A donor and its image at an impenetrable interface

Let r₁ and r₂ be the distances from z = −3 and z = 3 on the axis. An electron is kept to z > 0, with ψ = 0 on the boundary and H = −½∇² + 0.5/r₁ − 1/r₂ (its own image is neglected), in effective atomic units. Enclose E, the lowest level with L_z = 2, in the 3D continuum.

Bounds are rounded outwards (lower ones down, upper ones up), as are the least and greatest ratios before they are added. Gaps come from the printed numbers.

Removing the wall and the repulsion gives E ≥ −1/18.

With ξ, η = (r₁ ± r₂)/6 and ψ = (x + iy)² f(ξ)g(η), 2r₁r₂(H − ε)ψ/ψ = α(ξ) + β(η), where
  αf = (1 − ξ²)f″ − 6ξf′ − (18εξ² + 3ξ)f,
  βg = (η² − 1)g″ + 6ηg′ + (18εη² − 9η)g.
For positive f and g that vanish at the wall, min α + min β ≥ 0 proves E ≥ ε, and max α + max β ≤ 0 proves E ≤ ε, since (H − ε)ψ/ψ then has one sign (Barta). Write ε = −p²/18. Put t = (ξ − 1)/(ξ + 1) in f and η = 1 − t in g, with derivatives in t from now on. The form f = e^(−pξ)(ξ + 1)^σ u(t), with σ = 1.5/p − 3, keeps α bounded. When a quotient's numerator and denominator are expanded in t^j(1 − t)^(n − j), it is a weighted mean of the ratios of their coefficients.

At p = 0.472:
  3481αu = −(3481t − 6962t² + 3481t³)u″ − (10443 − 12295.128t − 4720t²)u′ − (1667.796896 + 1349.25t)u,
  u = 12 + t,
  α = (−30456.562752 − 5563.668896t + 3370.75t²)/[3481(12 + t)],
  with ratios −30456.562752/41772 ≈ −0.7291, −66476.7944/87025 ≈ −0.7639, −32649.481648/45253 ≈ −0.7215.
  βg = −(2t − t²)g″ − (6 − 6t)g′ − (9.222784 − 9.445568t + 0.222784t²)g, and a finite β needs g″(1) = 0,
  g = (1 − t)(22 − 15t + 8t² − 4t³ + 6t⁴ − 5t⁵ + 2t⁶) = 22 − 37t + 23t² − 12t³ + 10t⁴ − 11t⁵ + 7t⁶ − 2t⁷,
  β = (19.098752 − 21.855744t + 93.63296t² − 338.20256t³ + 581.098752t⁴ − 442.321536t⁵ + 100.989888t⁶ + 20.005056t⁷ − 0.445568t⁸)/(22 − 15t + 8t² − 4t³ + 6t⁴ − 5t⁵ + 2t⁶),
  with ratios 19.098752/22 ≈ 0.8681, 130.934272/161 ≈ 0.8133, 475.407808/519 ≈ 0.9160, 834.154688/961 ≈ 0.8680, 866.541952/1121 ≈ 0.7730, 677.286144/846 ≈ 0.8006, 358.881024/404 ≈ 0.8883, 90/112 ≈ 0.8036, 12/14 ≈ 0.8571.
Since −0.764 + 0.773 > 0, E ≥ −0.012377.

At p = 0.466:
  54289αu = −(54289t − 108578t² + 54289t³)u″ − (162867 − 186006.696t − 78055t²)u′ − (34934.773916 + 26367t)u,
  u = 7 + t,
  α = (−407410.417412 − 33497.077916t + 51688t²)/[54289(7 + t)],
  with ratios −407410.417412/380023 ≈ −1.072, −848317.91274/814335 ≈ −1.042, −389219.495328/434312 ≈ −0.896.
  βg = −(2t − t²)g″ − (6 − 6t)g′ − (9.217156 − 9.434312t + 0.217156t²)g,
  g = (1 − t)(22 − 15t + 8t² − 3t³ + 3t⁴ − 2t⁵ + t⁶) = 22 − 37t + 23t² − 11t³ + 6t⁴ − 5t⁵ + 3t⁶ − t⁷,
  β = (19.222568 − 22.187796t + 63.97064t² − 161.616696t³ + 240.308348t⁴ − 192.611284t⁵ + 55.262752t⁶ + 9.868624t⁷ − 0.217156t⁸)/(22 − 15t + 8t² − 3t³ + 3t⁴ − 2t⁵ + t⁶),
  with ratios 19.222568/22 ≈ 0.874, 131.592748/161 ≈ 0.817, 446.887972/519 ≈ 0.861, 832.727236/962 ≈ 0.866, 960.791368/1123 ≈ 0.856, 731.758896/847 ≈ 0.864, 334.959816/404 ≈ 0.829, 78/112 ≈ 0.696, 12/14 ≈ 0.857.
Since −0.89 + 0.88 < 0, E ≤ −0.012064.

Polynomials fitted to flatten α and β do better, and are checked exactly. Numerical solutions guide the fits and each ε. The ranges are taken at ε ≈ E, and gaps are relative to the free level's binding 1/18 for charge 1.
degree | range of α | range of β | lower | upper | relative gap | seconds
2 | 2.4e-4 | 9.2 | −0.023 | −0.006 | 0.31 | 0.2
3 | 5.4e-6 | 1.5 | −0.0129 | −0.0107 | 0.040 | 0.2
4 | 4.6e-7 | 0.75 | −0.0129 | −0.0116 | 0.023 | 0.2
6 | 5.2e-9 | 0.045 | −0.012264 | −0.012201 | 0.0011 | 0.2
8 | 1.5e-10 | 0.0025 | −0.0122358 | −0.0122322 | 6.5e-5 | 0.2
11 | 1.6e-12 | 2.7e-5 | −0.012234043 | −0.012234005 | 6.8e-7 | 0.2
α and β approach the separation constants −0.8449 and 0.8449 (uncertified).

Varying the nucleus's z:
nucleus's z | lower | upper
2.1 | −0.010452 | −0.010451
2.7 | −0.011583 | −0.011582
3 | −0.012235 | −0.012234
4.2 | −0.015460 | −0.015459